Temple and Schur bounds for Mn₄Fe as a bow tie

Site 1 is Fe³⁺ (s = 5/2); sites 2, 3, 4, 5 are Mn³⁺ (s = 2). H = Σ J Sᵢ·Sⱼ over 6 bonds (model values, cm⁻¹):
J = 22 on 1–5
J = 20 on 1–2, 1–4
J = 15 on 1–3
J = −8 on 2–3, 4–5
Bound E(S), the lowest energy of total spin S, and find the ground state's spin.

Bounds are rounded outwards (lower ones down, upper ones up), and the squared elements w and the terms of Schur's sum are rounded up. Errors and differences come from the printed numbers.

With S(…) summing spins, H is H₀ = −8 S₂·S₃ − 8 S₄·S₅ + 20 S₁·S(2,3,4,5) plus V = −5 S₁·S₃ + 2 S₁·S₅. If S(2,3), S(4,5) and S(2,3,4,5) have spins a, b and c, H₀ has Kambe's levels ε = −4 a(a+1) − 4 b(b+1) − 10 c(c+1) + 10 S(S+1) + 8.5. Piece by piece,
  −5 S₁·S₃ ≥ −5×(5/2)×2 = −25
  2 S₁·S₅ ≥ −2×2×(5/2 + 1) = −14
So V ≥ −25 − 14 = −39.

By Weyl, a sector's nth level is at least its nth ε − 39; ρ is this bound for n = 2. Its first Kambe state has ⟨H⟩ = η ≥ E, where each bond of V adds J × projection factors × the dot product of the groups it joins. V's squared elements w to other states follow from 6j symbols, and only nonzero ones are listed. Temple gives E ≥ η − Σw/(ρ − η) if η < ρ. The Schur complement gives E ≥ L if L < ρ and Σ w/(ε − 39 − L) ≤ η − L.

S = 11/2, 52 multiplets: (a, b, c) = (4, 4, 8) at ε = −514, (4, 4, 7) at −354, (3, 4, 7) at −322, (4, 3, 7) at −322, …
  η = −514 − 5×(1/4)×(−45/2) + 2×(1/4)×(−45/2) = −497.125, and ρ = −393.
  To (4, 4, 7) at −354: w = (−5 − 2)²×187/192 < 47.724
  To (3, 4, 7) at −322: w = 5²×187/96 < 48.698
  To (4, 3, 7) at −322: w = 2²×187/96 < 7.7917
  Temple: E ≥ −497.125 − 104.2137/104.125 ≥ −498.126.
  Schur: L = −497.992 works, as 47.724/104.992 + 48.698/136.992 + 7.7917/136.992 ≤ 0.45455 + 0.35549 + 0.05688 = 0.86692 ≤ 0.867.

S = 9/2, 67 multiplets: (a, b, c) = (4, 4, 7) at ε = −464, (3, 4, 7) at −432, (4, 3, 7) at −432, (4, 4, 6) at −324, …
  η = −464 − 5×(1/4)×(−20) + 2×(1/4)×(−20) = −449, and ρ = −471.
  To (3, 4, 7) at −432: w = 5²×50/49 < 25.52
  To (4, 3, 7) at −432: w = 2²×50/49 < 4.082
  To (4, 4, 6) at −324: w = (−5 − 2)²×45/26 < 84.81
  To (3, 4, 6) at −292: w = 5²×2025/1274 < 39.74
  To (4, 3, 6) at −292: w = 2²×2025/1274 < 6.358
  Temple fails, as η ≥ ρ.
  Schur: L = −472.332 works, as 25.52/1.332 + 4.082/1.332 + 84.81/109.332 + 39.74/141.332 + 6.358/141.332 ≤ 19.1592 + 3.0646 + 0.7758 + 0.2812 + 0.045 = 23.3258 ≤ 23.332.

S = 7/2, 76 multiplets: (a, b, c) = (4, 4, 6) at ε = −414, (3, 4, 6) at −382, (4, 3, 6) at −382, (2, 4, 6) at −358, …
  η = −414 − 5×(1/4)×(−35/2) + 2×(1/4)×(−35/2) = −400.875, and ρ = −421.
  To (3, 4, 6) at −382: w = 5²×125/64 < 48.83
  To (4, 3, 6) at −382: w = 2²×125/64 = 7.8125
  To (4, 4, 5) at −294: w = (−5 − 2)²×1575/704 < 109.7
  To (3, 4, 5) at −262: w = 5²×875/704 < 31.08
  To (4, 3, 5) at −262: w = 2²×875/704 < 4.972
  Temple fails, as η ≥ ρ.
  Schur: L = −423.662 works, as 48.83/2.662 + 7.8125/2.662 + 109.7/90.662 + 31.08/122.662 + 4.972/122.662 ≤ 18.3434 + 2.9349 + 1.21 + 0.2534 + 0.0406 = 22.7823 ≤ 22.787.

Diagonalization certifies −497.75541 ≤ E(11/2) ≤ −497.75540. Errors from that upper end, relative to η − E ≈ −497.125 + 497.7554 = 0.6304, with Schur and Ritz keeping the lowest Kambe states exactly:
  Weyl: ≥ −553 (8763%)
  Temple: ≥ −498.126 (59%)
  1 state: ≥ −497.992 (38%), ≤ −497.125 (100%)
  2 states: ≥ −497.863 (17%), ≤ −497.434 (51%)
  4 states: ≥ −497.75596 (0.089%), ≤ −497.7515 (0.62%)
  5 states: ≥ −497.75581 (0.065%), ≤ −497.7525 (0.46%)
  9 states: ≥ −497.75545 (<0.01%), ≤ −497.75517 (0.036%)

For other spins Weyl gives E(13/2) ≥ −423 from (4, 4, 8), E(5/2) ≥ −403 from (4, 4, 5), E(3/2) ≥ −353 from (4, 4, 4), and no less for the rest. So S = 11/2 is lowest, by between −472.332 + 497.7554 = 25.4234 and −449 + 497.75541 = 48.75541 cm⁻¹.